Bounds on the spin states of a dimer of σ-bonded four-orbital ions with nine electrons

The cluster has eight orbitals and nine electrons, with model parameters in eV:
- ion A: orbitals σ, a, b and c at ε = 0, with a, b and c raised by 0.5; U = 2.5, J = 0.5
- ion B: orbitals σ, a, b and c at ε = −0.5, with a, b and c raised by 0.5; U = 2.5, J = 0.5
Each atom has Σ εᵢnᵢ + U Σ nᵢ↑nᵢ↓, plus Kanamori's (U − 5J/2)nᵢnⱼ − 2J Sᵢ·Sⱼ + J(c†ᵢ↑c†ᵢ↓cⱼ↓cⱼ↑ + h.c.) for each pair of its orbitals. The hopping −t Σσ (c†ᵢσ cⱼσ + h.c.) has t = 0.6 for A(σ)–B(σ).

E(S) is this finite model's lowest energy with total spin S, measured from 19.5 eV, the rounded minimum without hopping. Which spin is lowest, and how much of the Hilbert space does a proof need?

Bounds are rounded outwards (lower ones down, upper ones up, after a tiny safety margin that can shift even round values). Unless stated otherwise, differences and percentages come from the printed numbers, and those marked ≤ are rounded up.

Write n(s) for an atom with n electrons and spin s. The atomic multiplets used below are
- A: 4(2) at 7.5; 4(1) at 9.5; 4(0) at 10.5; 5(3/2) at 14.5; 5(1/2) at 16
- B: 4(2) at 5.5; 4(1) at 7.5; 4(0) at 8.5; 5(3/2) at 12; 5(1/2) at 13.5

Sort the states of spin S into classes by the multiplet on each atom. If a state's parts have lengths xₖ, then ⟨H⟩ ≥ Σ fₖxₖ² − 2Σ τₖₗxₖxₗ, where fₖ is class k's atomic energy and τₖₗ, for l < k, is the norm of the hopping between two classes. So this comparison matrix's lowest eigenvalue bounds E(S) from below. H also conserves the parity of the electron count in each of {A(σ), B(σ)}, A(a), A(b), A(c), B(a), B(b) and B(c), so each parity sector can have its own matrix, and E(S) is at least the least of their bounds. Numerically a lowest state lies in (odd, odd, odd, odd, odd, odd, odd) for S = 1/2 and 7/2. There the matrix has eight classes for S = 1/2 and two classes for S = 7/2.

class | A B | f | τ to earlier rows, S = 1/2 | τ to earlier rows, S = 7/2 | x² at the bound, S = 7/2 | true weight
1 | 4(2) 5(3/2) | 0 | – | – | 0.692 | 0.692
2 | 5(3/2) 4(2) | 0.5 | 0.150 to 1 | 0.600 to 1 | 0.308 | 0.308
3 | 4(1) 5(3/2) | 2 | 0.581 to 2 | no such state | – | –
4 | 5(3/2) 4(1) | 2.5 | 0.581 to 1, 0.150 to 3 | no such state | – | –
5 | 4(1) 5(1/2) | 3.5 | 0.600 to 4 | no such state | – | –
6 | 5(1/2) 4(1) | 4 | 0.600 to 3, 0.300 to 5 | no such state | – | –
7 | 4(0) 5(1/2) | 4.5 | 0.520 to 6 | no such state | – | –
8 | 5(1/2) 4(0) | 5 | 0.520 to 5, 0.300 to 7 | no such state | – | –

With their entries unrounded, the matrices' lowest eigenvalues are at least −0.1807 and −0.4001. Next, keep all states below a cut in f. Alone they give an upper bound. Keeping their coupling to the rest, whose own block is replaced by floors from its comparison matrix, gives a lower bound. For S = 7/2 the cuts keep 5 and 8 of 8 states. The last row is a verified diagonalization, and the others took 58 s in all.

method | E(1/2) | E(3/2) | E(5/2) | E(7/2)
classes by charge alone | ≥ −0.762 | ≥ −0.762 | ≥ −0.761 | ≥ −0.401
classes by multiplet | ≥ −0.181 | ≥ −0.262 | ≥ −0.342 | ≥ −0.401
classes by multiplet and parity | ≥ −0.181 | ≥ −0.262 | ≥ −0.342 | ≥ −0.401
cut at 1 eV | [−0.181, −0.041] | [−0.262, −0.140] | [−0.342, −0.264] | [−0.401, −0.399]
cut at 3 eV | [−0.167, −0.166] | [−0.235, −0.234] | [−0.316, −0.315] | [−0.401, −0.399]
all states | [−0.1662, −0.1661] | [−0.2345, −0.2344] | [−0.3160, −0.3159] | [−0.4001, −0.3999]

For S = 7/2 the multiplet bound in the sector shown is tight to 10⁻⁶ eV before rounding. The ground state is an octet, and the sextet is 83.9 to 84.2 meV higher. Given its upper bound, the rows down to classes by multiplet already exclude the other spins shown. Successive intervals from S = 1/2 are in the ratio 1 : 1.19 : 1.23, where a Heisenberg coupling gives 1 : 5/3 : 7/3 and pure double exchange gives equal ones.

With every hopping scaled, the bound by multiplet and parity and a numerical eigenvector give these brackets.

factor | E(1/2) | E(3/2) | E(5/2) | E(7/2) | width/|E(7/2)|
0.25 | [−0.01126, −0.01118] | [−0.01786, −0.01768] | [−0.02821, −0.02800] | [−0.04155, −0.04154] | ≤0.03%
0.5 | [−0.0451, −0.0440] | [−0.0699, −0.0674] | [−0.1036, −0.1009] | [−0.14052, −0.14051] | ≤0.01%
1.5 | [−0.405, −0.345] | [−0.550, −0.453] | [−0.653, −0.569] | [−0.68408, −0.68407] | ≤0.01%
2 | [−0.705, −0.562] | [−0.916, −0.699] | [−1.021, −0.840] | [−0.97577, −0.97576] | ≤0.01%